Order of two Bloch levels at k = (1/2, 1/2, 0) in a base-centred orthorhombic lattice with space group Cccm

A particle in the infinite continuum has H = −∇² + V, with

V = −4 C₁ + 2.5 C₂
C₁ = sin x sin y cos z
C₂ = sin 2x sin 2y cos z

The coordinates are the phases bᵢ·r of the conventional cell's reciprocal basis, so ∇² = ∂x² + 0.75∂y² + 1.25∂z², with energies in units of ħ²b₁²/2m. Reciprocal vectors G = (h, j, l) have integer entries with h + j even, and |G|² = h² + 0.75j² + 1.25l².

At Bloch vector k = (1/2, 1/2, 0), sector A is even under (x, y, z) → (x, y, −z), and odd under (−x, −y, −z). Sector B is even under (−x, −y, −z) and (x, y, −z). Bound their lowest levels, E_A and E_B, and Δ = E_B − E_A.

Bounds are rounded outwards (lower ones down, upper ones up), and each term in a sum's upper bound is rounded up. Percentages, and bounds on Δ for this V, come from the printed numbers.

Term by term V ≥ −(4×1 + 2.5×1) = −6.5, and subdividing the cell proves V ≥ v = −4.91.

Sector A has symmetrized waves of kinetic energy 0.4375, 1.6875, 1.9375, …, of which eight are needed.

function | kinetic energy t | mean square
f₁ = sin(x/2 + y/2) | 0.4375 | 1/2
f₂ = sin(x/2 + y/2) cos z | 1.6875 | 1/4
f₃ = sin(x/2 − 3y/2) cos z | 3.1875 | 1/4
f₄ = sin(3x/2 − y/2) cos z | 3.6875 | 1/4
f₅ = sin(3x/2 + 3y/2) cos z | 5.1875 | 1/4
f₆ = sin(3x/2 − 5y/2) cos z | 8.1875 | 1/4
f₇ = sin(5x/2 − 3y/2) cos z | 9.1875 | 1/4
f₈ = sin(5x/2 + 5y/2) cos z | 12.1875 | 1/4

C₁f₁ = (1/4) f₂ − (1/4) f₃ + (1/4) f₄ − (1/4) f₅
C₂f₁ = (1/4) f₅ − (1/4) f₆ + (1/4) f₇ − (1/4) f₈
Vf₁ = −f₂ + f₃ − f₄ + 1.625 f₅ − 0.625 f₆ + 0.625 f₇ − 0.625 f₈

So f₁ has energy θ = 0.4375, and squared couplings (after normalization) w₂ = 1²/2 = 0.5, w₃ = 1²/2 = 0.5, w₄ = 1²/2 = 0.5, w₅ = 1.625²/2 = 1.3203125, w₆ = 0.625²/2 = 0.1953125, w₇ = 0.625²/2 = 0.1953125 and w₈ = 0.625²/2 = 0.1953125. W = V − v is nonnegative with mean 4.91 in f₁, so Cauchy–Schwarz gives W ≥ |Wf₁⟩⟨Wf₁|/⟨f₁, Wf₁⟩ (Aronszajn). This rank-one term lifts the lowest level of −∇² + v from −4.4725 to at least E, for any E between that and the next level, −3.2225, at which Σ w/(t + v − E) ≤ 4.91²/(E + 4.4725) − 4.91. At E = −3.26 the left side is 0.5/0.0375 + 0.5/1.5375 + 0.5/2.0375 + 1.3203125/3.5375 + 0.1953125/6.5375 + 0.1953125/7.5375 + 0.1953125/10.5375 ≤ 13.334 + 0.326 + 0.246 + 0.374 + 0.030 + 0.026 + 0.019 = 14.355 and the right is at least 14.972, so E_A ≥ −3.26. V averages 0 in f₂, so f₁ + u f₂ has energy (0.4375 − u + 0.84375 u²)/(1 + 0.5 u²), and u = 0.64 gives E_A ≤ 0.12.

Sector B starts at t = 0.4375, 1.6875, 1.9375, …, of which eight are needed.

function | t | mean square
g₁ = cos(x/2 + y/2) | 0.4375 | 1/2
g₂ = cos(x/2 + y/2) cos z | 1.6875 | 1/4
g₃ = cos(x/2 − 3y/2) cos z | 3.1875 | 1/4
g₄ = cos(3x/2 − y/2) cos z | 3.6875 | 1/4
g₅ = cos(3x/2 + 3y/2) cos z | 5.1875 | 1/4
g₆ = cos(3x/2 − 5y/2) cos z | 8.1875 | 1/4
g₇ = cos(5x/2 − 3y/2) cos z | 9.1875 | 1/4
g₈ = cos(5x/2 + 5y/2) cos z | 12.1875 | 1/4

C₁g₁ = −(1/4) g₂ + (1/4) g₃ + (1/4) g₄ − (1/4) g₅
C₂g₁ = −(1/4) g₅ + (1/4) g₆ + (1/4) g₇ − (1/4) g₈
Vg₁ = g₂ − g₃ − g₄ + 0.375 g₅ + 0.625 g₆ + 0.625 g₇ − 0.625 g₈

Here θ = 0.4375, and w₂ = 1²/2 = 0.5, w₃ = 1²/2 = 0.5, w₄ = 1²/2 = 0.5, w₅ = 0.375²/2 = 0.0703125, w₆ = 0.625²/2 = 0.1953125, w₇ = 0.625²/2 = 0.1953125 and w₈ = 0.625²/2 = 0.1953125. Now W has mean 4.91, and E = −3.26 lies between −4.4725 and −3.2225. The sum is 0.5/0.0375 + 0.5/1.5375 + 0.5/2.0375 + 0.0703125/3.5375 + 0.1953125/6.5375 + 0.1953125/7.5375 + 0.1953125/10.5375 ≤ 13.334 + 0.326 + 0.246 + 0.020 + 0.030 + 0.026 + 0.019 = 14.001, against 4.91²/1.2125 − 4.91 ≥ 14.972, so E_B ≥ −3.26. V averages 0 in g₂, so g₁ + u g₂ has energy (0.4375 + u + 0.84375 u²)/(1 + 0.5 u²), and u = −0.64 gives E_B ≤ 0.12.

So far −3.38 ≤ Δ ≤ 3.38, which leaves the order open. Now let P project on a sector's n functions of least kinetic energy, listed above or not. Ritz's upper bound ignores the rest. Schur's lower bound keeps the couplings to them, but lowers V to −4.91 among them. Aronszajn's lowers W = V + 4.91 ≥ 0 to WP(PWP)⁻¹PW, and also bounds the second level, which Temple's inequality needs.

sector | n | Ritz (upper) | Schur | Aronszajn | Temple | (upper − best lower)/splitting | time
A | 1 | 0.44 | −3.40 | −3.26 | no bound | 6171% | 4 ms
A | 3 | 0.07 | −2.66 | −2.50 | no bound | 4287% | 5 ms
A | 7 | −0.27 | −1.21 | −1.06 | −10.95 | 1318% | 5 ms
A | 16 | −0.54 | −0.70 | −0.69 | −1.53 | 250% | 6 ms
A | 36 | −0.628 | −0.645 | −0.644 | −0.806 | 27% | 10 ms
A | 80 | −0.64052 | −0.64116 | −0.64114 | −0.65312 | 1.0% | 21 ms
A | 176 | −0.6410555 | −0.6410597 | −0.6410596 | −0.6412063 | 0.0068% | 67 ms
A | 310 | −0.64105927 | −0.64105930 | −0.64105930 | −0.64106012 | 5.0×10⁻⁵% | 0.2 s
B | 1 | 0.44 | −3.38 | −3.26 | no bound | 6171% | 5 ms
B | 3 | 0.07 | −2.62 | −2.50 | no bound | 4287% | 5 ms
B | 7 | −0.33 | −0.92 | −0.79 | −7.20 | 767% | 5 ms
B | 16 | −0.44 | −0.69 | −0.66 | −1.43 | 367% | 7 ms
B | 36 | −0.568 | −0.585 | −0.584 | −0.710 | 27% | 10 ms
B | 80 | −0.58059 | −0.58119 | −0.58117 | −0.59029 | 0.97% | 25 ms
B | 176 | −0.5811007 | −0.5811064 | −0.5811063 | −0.5812603 | 0.0093% | 86 ms
B | 310 | −0.58110579 | −0.58110584 | −0.58110585 | −0.58110771 | 8.3×10⁻⁵% | 0.3 s

Hence 0.05995343 ≤ Δ ≤ 0.05995351, and A is lower. Among all the levels at this k (uncertified), E_A is band 1 and E_B is band 2.

First-order perturbation theory gives Δ = 0, missing the splitting. Second order gives 0.4375 − 0.5/1.25 − 0.5/2.75 − 0.5/3.25 − 1.3203125/4.75 − 0.1953125/7.75 − 0.1953125/8.75 − 0.1953125/11.75 ≈ −0.64027 for A, which is provably too high, by about 1.3% of |Δ|. For B it gives 0.4375 − 0.5/1.25 − 0.5/2.75 − 0.5/3.25 − 0.0703125/4.75 − 0.1953125/7.75 − 0.1953125/8.75 − 0.1953125/11.75 ≈ −0.37711, which is provably too high, by about 340% of |Δ|.

With λV in place of V, the two unrounded second-order sums predict Δ ≈ 0.26316 λ².

λ | predicted | certified Δ
−1 | 0.263 | [0.0599, 0.0600]
0.25 | 0.0164 | [0.0150, 0.0151]
0.5 | 0.0658 | [0.0452, 0.0453]
1 | 0.263 | [0.0599, 0.0600]
2 | 1.05 | [0.0237, 0.0238]
4 | 4.21 | [0.00370, 0.00404]